Certified correlations of the spin-(½, 1) Heisenberg dimerized J₁–J₂ chain with biquadratic exchange

Each cell n ∈ ℤ has spins aₙ and bₙ of lengths ½ and 1 (ħ = 1), and

H = Σₙ [aₙ·bₙ + 0.25 bₙ·aₙ₊₁ + 2 (aₙ·aₙ₊₁ + bₙ·bₙ₊₁) + 0.4 (bₙ·bₙ₊₁)²].

Bound the mean of O = aₙ·aₙ₊₁, averaged over n, in every ground state, and then other correlations.

Bounds, including those on probabilities, are rounded outwards (lower ones down, upper ones up). Widths and probabilities come from the printed bounds.

The spectrum of O runs from −0.75 to 0.25. A matrix-product state of bond dimension χ = 48 has energy at most U = −3.0019 per cell. A ground state of H is a trial state for H + tΣₙO, so if that operator's energy is at least L(t), then t⟨O⟩ ≥ L(t) − U.

For t = 2, that operator is the sum of the translates of

K = 0.3 a₂·b₂ + 0.7 a₃·b₃ + 0.25 b₁·a₂ − 0.4 b₂·a₃ + 0.4 b₃·a₄ + 2 a₂·a₃ + 2 a₃·a₄ + 0.8 b₁·b₂ + 1.2 b₂·b₃ + 0.1 (b₁·b₂)² + 0.3 (b₂·b₃)².

The lowest sectors of K begin at −4.112 for total spin ½, −4.111 for 3/2 and −2.650 for 5/2. So ⟨O⟩ ≥ (−4.112 + 3.0019)/2 ≥ −0.556.

For t = −2, take

K = 0.85 a₂·b₂ + 0.15 a₃·b₃ + 0.5 b₁·a₂ + 0.1 b₂·a₃ − 0.35 b₃·a₄ + 0.9 b₁·b₂ + 1.1 b₂·b₃ + 0.15 (b₁·b₂)² + 0.25 (b₂·b₃)².

The lowest sectors of K begin at −2.352 for total spin ½, −2.39502 for 3/2 and −2.299 for 5/2. So ⟨O⟩ ≤ (−2.396 + 3.0019)/(−2) ≤ −0.302.

Averaged over translations, any state's density matrix on the consecutive sites a₁, b₁, a₂, b₂, a₃, b₃, a₄, b₄, a₅ (written a₁…a₅) has equal marginals on its first and last seven spins. Minimizing the energy over all such matrices, at round values of t picked with hindsight from the optimization below, gives:

t | L(t) | ⟨O⟩
−5 | −2.748 | ≤ −0.050
−2 | −2.327 | ≤ −0.337
−1 | −2.688 | ≤ −0.313
5 | −5.332 | ≥ −0.467
10 | −7.636 | ≥ −0.464
20 | −12.283 | ≥ −0.465

With t optimized for each side, and shown rounded, the interval closes as follows. Each row rests on separate certificates, which are not printed. At infinite t, H drops out, which leaves a bound on O alone, such as an end of its spectrum. Widths are fractions of the operator's spectral range.

best cluster tried of each length, by L(0) | L(0) | best t (lower, upper) | ⟨O⟩ | width | time
a₁…b₂ | −4.023 | ∞, −2.5 | −0.75 to −0.103 | 65% | 0.09 s
a₁…a₃ | −3.565 | ∞, −2.26 | −0.501 to −0.153 | 35% | 0.1 s
b₁…a₄ | −3.180 | 39, −2.13 | −0.500 to −0.314 | 19% | 0.1 s
a₁…a₄ | −3.162 | 32, −1.99 | −0.500 to −0.320 | 18% | 0.2 s
a₁…b₄ | −3.162 | 32, −2.05 | −0.500 to −0.322 | 18% | 0.8 s
a₁…a₅ | −3.098 | 10.7, −1.8 | −0.464 to −0.338 | 13% | 4 s

Without any U, a₁…a₅ allows −0.468 to 0.25; with U = −2.07499 (χ = 1), −0.468 to 0.052; with U = −2.645 (χ = 2), −0.468 to −0.177; with U = −2.951 (χ = 4), −0.467 to −0.312; with U = −2.984 (χ = 8), −0.465 to −0.329.

The same method bounds other means. The last two columns, from the density matrix that gives L(0) and from the trial state, are uncertified.

operator | spectral range | proved on a₁…a₅ | width | at L(0) | trial state
aₙ·bₙ | 1.5 | −0.749 to −0.155 | 40% | −0.496 | −0.502
bₙ·aₙ₊₁ | 1.5 | 0.124 to 0.485 | 24% | 0.382 | 0.361
aₙ·aₙ₊₁ | 1 | −0.464 to −0.338 | 13% | −0.423 | −0.403
bₙ·bₙ₊₁ | 3 | −1.487 to −1.269 | 7.3% | −1.401 | −1.335
(bₙ·bₙ₊₁)² | 3 | 2.001 to 2.677 | 23% | 2.377 | 2.215
aₙ·bₙ₊₁ | 1.5 | 0.141 to 0.485 | 23% | 0.387 | 0.379
bₙ·aₙ₊₂ | 1.5 | −0.560 to −0.065 | 33% | −0.369 | −0.288
aₙ·aₙ₊₂ | 1 | 0.100 to 0.25 | 15% | 0.210 | 0.182
bₙ·bₙ₊₂ | 3 | 0.482 to 1 | 17% | 0.896 | 0.698

These averages over n have consequences. The spins aₙ and bₙ add up to ½ with mean probability 43.6 to 83.3%. The term 0.25 bₙ·aₙ₊₁ has a positive mean energy, at least 0.031. The spins aₙ and aₙ₊₁ are entangled for at least some n, as −0.338 < −0.25, the limit for separable states, and form a singlet with mean probability 58.8 to 71.4%. The spins bₙ and bₙ₊₁ are entangled for at least some n, as −1.269 < −1.